A moment bootstrap for the attractive Hubbard model on the orthogonal-dimer chain at n = 3/4

Spin-½ electrons move on an infinite one-dimensional lattice with sites A, B, C and D in each cell. Each cell's bonds, with the far end's cell offset in brackets, are of three types:
  α (sides): A–B, A–C, B–D, C–D, with t = 1
  β (dimers): B–C, with t = 0.7
  γ (dimers): D–A(1), with t = 0.7
Each site has three bonds.

  H = −Σ_bonds t T_ij + Σ_sites U d_i,

with T_ij = Σ_σ (c†_iσ c_jσ + h.c.), n_i = n_i↑ + n_i↓ and d_i = n_i↑ n_i↓. Here U = −1. There are n = 3/4 electrons per site, or 3 per cell, and e is the ground-state energy per site. Which families of operators raise the lower bound on e most?

Bounds on e are rounded outwards (lower ones down, upper ones up). Gaps and percentages come from the rounded bounds.

For any operators O_a, the matrix ⟨O_a† O_b⟩ is positive semidefinite. The expectation values (moments) of a ground state averaged over the symmetries of H obey this. So the least energy of all symmetric moments that do, and that have the given density, is a lower bound, which a sum of squares certifies. Sites are named by position, so B1 is site B of cell 1. The equations of motion
  [c↑(A1), H] = −0.7 c↑(D0) − n↓(A1) c↑(A1) − [c↑(B1) + c↑(C1)],
  [c↑(B0), H] = −[c↑(A0) + c↑(D0)] − n↓(B0) c↑(B0) − 0.7 c↑(C0)
suggest which O to try.

Positive density matrices on single bonds, kept throughout, give e ≥ −2.22117. At that optimum the amplitudes g = ⟨c†_i↑ c_j↑⟩ around site A have Σg² = 3 × 0.3734² ≈ 0.418, above Pauli's limit ⟨n↑⟩(1 − ⟨n↑⟩) = 0.375 × 0.625 ≈ 0.234. Operators are taken from windows: those of radius 0 to 2, counted in bonds, around the sites D0 A1 hold 2, 6 and 8 sites. Taking as O every c_i and c†_i in the largest window gives −1.67197. That optimum has Σg² = 2 × 0.245² + 0.285² ≈ 0.201. The site is empty, spin up, spin down or doubly occupied with probabilities 0.489, 0.049, 0.049 and 0.413, for which Cauchy–Schwarz allows 0.049(√0.489 + √0.413)² ≈ 0.088, so no state has these moments. Adding b_iσ = (2n_i,−σ − 1)c_iσ gives −1.54823. With windows of radius 0, 1 and 2 this bound is −2.22117, −1.80310 and −1.54823.

Upper bounds come from trial states. Uncorrelated sites, filled at random so as to minimize just the on-site terms, have energy −0.375. A BCS state (on-site pair amplitudes up to 0.05) gives e ≤ −1.48415. Matrix-product states of bond dimension 16, 40 and 100 give e ≤ −1.48778, −1.49479 and −1.49663. A gap is the distance from a lower bound to −1.49663, relative to the energy −0.375 + 1.49663 = 1.12163 gained over the uncorrelated sites.

Each round now tries every remaining family and keeps the best. One-site operators fill the window of radius 2, and the others that of radius 1, which has 7 bonds. Here a pair i, j is a bond; a triple i, j, k is any three connected sites; l is two bonds from i; ñ_i = n_i − 1; S is the spin. Adjoints and all spin components are included. The 4-site ρ is the density matrix of the sites B0 C0 D0 A1. A ground state also has ⟨[H, O]⟩ = 0, which is tried for number-conserving O of low degree whose equation needs no new moments. Each entry is the rise of the rounded lower bound, in percent of the distance 0.05160 from −1.54823 to the upper bound, and 0 stands for anything under 0.05.
family | new moments at first | round 1 | round 2 | round 3 | round 4 | round 5 | round 6
{n_i, n_i², S_i, c†_i c_j} | 90 | 0 | 0.1 | 0 | 0 | 0 | 0.1
{c_i c_i, c_i c_j} | 34 | 0 | 0 | 0 | 0 | 0 | 0
ñ_i c_j | 62 | 3.7 | 1.1 | 0.5 | 0.9 | kept | kept
S_i c_j | 77 | 4.4 | kept | kept | kept | kept | kept
c†_i c_j c_j | 64 | 1.0 | 0.7 | 0.3 | 0.7 | 1.8 | kept
ñ_i ñ_j | 9 | 0 | 0 | 0 | 0 | 0 | 0
{c†_i b_j, b†_i b_j} | 159 | 0 | 0 | 0 | 0 | 0 | 0
S_i b_j | 77 | 3.0 | 1.3 | kept | kept | kept | kept
ñ_i b_j | 62 | 2.9 | 0.6 | 0.1 | 0.1 | 0.2 | 0.1
ñ_i ñ_j c_k | 182 | 0 | 0 | 0 | 0 | 0.1 | 0.1
S_i c_l | 42 | 0 | 0.9 | 2.0 | kept | kept | kept
S_i S_l | 9 | 0 | 0 | 0 | 0 | 0 | 0
4-site ρ | 486 | 0.9 | 0.6 | 0.2 | 0.3 | 0.4 | 0.5
⟨[H, O]⟩ = 0 | 0 | 0 | 0 | 0 | 0 | 0 | 0.3
Once ñ_i c_j is in, the gain from c†_i c_j c_j grows from 0.7% to 1.8%. Once S_i b_j is in, the gain from S_i c_l grows from 0.9% to 2.0%. Most of what ñ_i c_j offered in round 1 is also supplied by S_i c_j. Most of what ñ_i b_j offered in round 1 is also supplied by S_i c_j.

In the ladder each row adds to those above it. The last columns are some uncertified means at one optimum. Sums and limits use their unrounded values.
added | moments | largest matrix | seconds for this solve alone | lower bound | gap | d_i on A and D | T_ij on α | S_i·S_j on α | S_i·S_j on β | S_i·S_j on γ | Σg² | its Cauchy–Schwarz limit
bonds only | 30 | 4 | <0.1 | −2.22117 | 65% | 0.205 | 1.494 | −0.255 | −0.255 | −0.255 | 0.418 | 0.216
c_i | 37 | 8 | <0.1 | −1.67197 | 16% | 0.413 | 0.980 | −0.071 | −0.136 | −0.074 | 0.201 | 0.088
b_i | 54 | 16 | <0.1 | −1.54823 | 4.6% | 0.271 | 0.970 | −0.129 | −0.089 | −0.173 | 0.195 | 0.236
S_i c_j | 131 | 30 | <0.1 | −1.54594 | 4.4% | 0.270 | 0.971 | −0.076 | −0.106 | −0.091 | 0.195 | 0.238
S_i b_j | 246 | 44 | 0.2 | −1.54525 | 4.3% | 0.269 | 0.970 | −0.077 | −0.105 | −0.089 | 0.196 | 0.239
S_i c_l | 316 | 52 | 0.5 | −1.54422 | 4.2% | 0.266 | 0.971 | −0.077 | −0.104 | −0.091 | 0.196 | 0.240
ñ_i c_j | 434 | 66 | 0.6 | −1.54378 | 4.2% | 0.264 | 0.971 | −0.078 | −0.104 | −0.092 | 0.197 | 0.241
c†_i c_j c_j | 574 | 80 | 1 | −1.54284 | 4.1% | 0.260 | 0.970 | −0.078 | −0.104 | −0.097 | 0.198 | 0.242
4-site ρ | 901 | 80 | 3 | −1.54259 | 4.1% | 0.259 | 0.970 | −0.078 | −0.105 | −0.098 | 0.198 | 0.243
all the others at once | 1498 | 112 | 4 | −1.54230 | 4.1% | 0.256 | 0.971 | −0.080 | −0.105 | −0.098 | 0.199 | 0.243
A spin with three neighbours has Σ_j S_i·S_j ≥ −1.25. In the row 'c_i', site A holds a spin with probability 0.098, which allows −0.123, yet the sum is −0.215. The later rows respect this to 0.01 at that site.

From the bound −1.54259 after round 6, leaving out c_i costs 0.11708; b_i costs 0.00583; S_i c_l costs 0.00133; c†_i c_j c_j costs 0.00099; ñ_i c_j costs 0.00082; S_i c_j costs 0.00077; S_i b_j costs 0.00038; 4-site ρ costs 0.00025.

The gap 0.04567 of the best bound splits among the terms of H by the difference of their uncertified means:
term | coefficient per site | mean in the bound | in the best trial state | part of the gap
d_i on A and D | −0.5 | 0.2559 | 0.2515 | 0.002
d_i on B and C | −0.5 | 0.0970 | 0.0990 | −0.001
T_ij on α bonds | −1 | 0.9712 | 0.9532 | 0.018
T_ij on β bonds | −0.175 | 1.1195 | 1.1267 | −0.001
T_ij on γ bonds | −0.175 | 1.1357 | 0.9776 | 0.028

Result: −1.54230 ≤ e ≤ −1.49663, a gap of 4.1%. The best mean-field energy found, −1.48415, is too high by 0.01248 to 0.05815.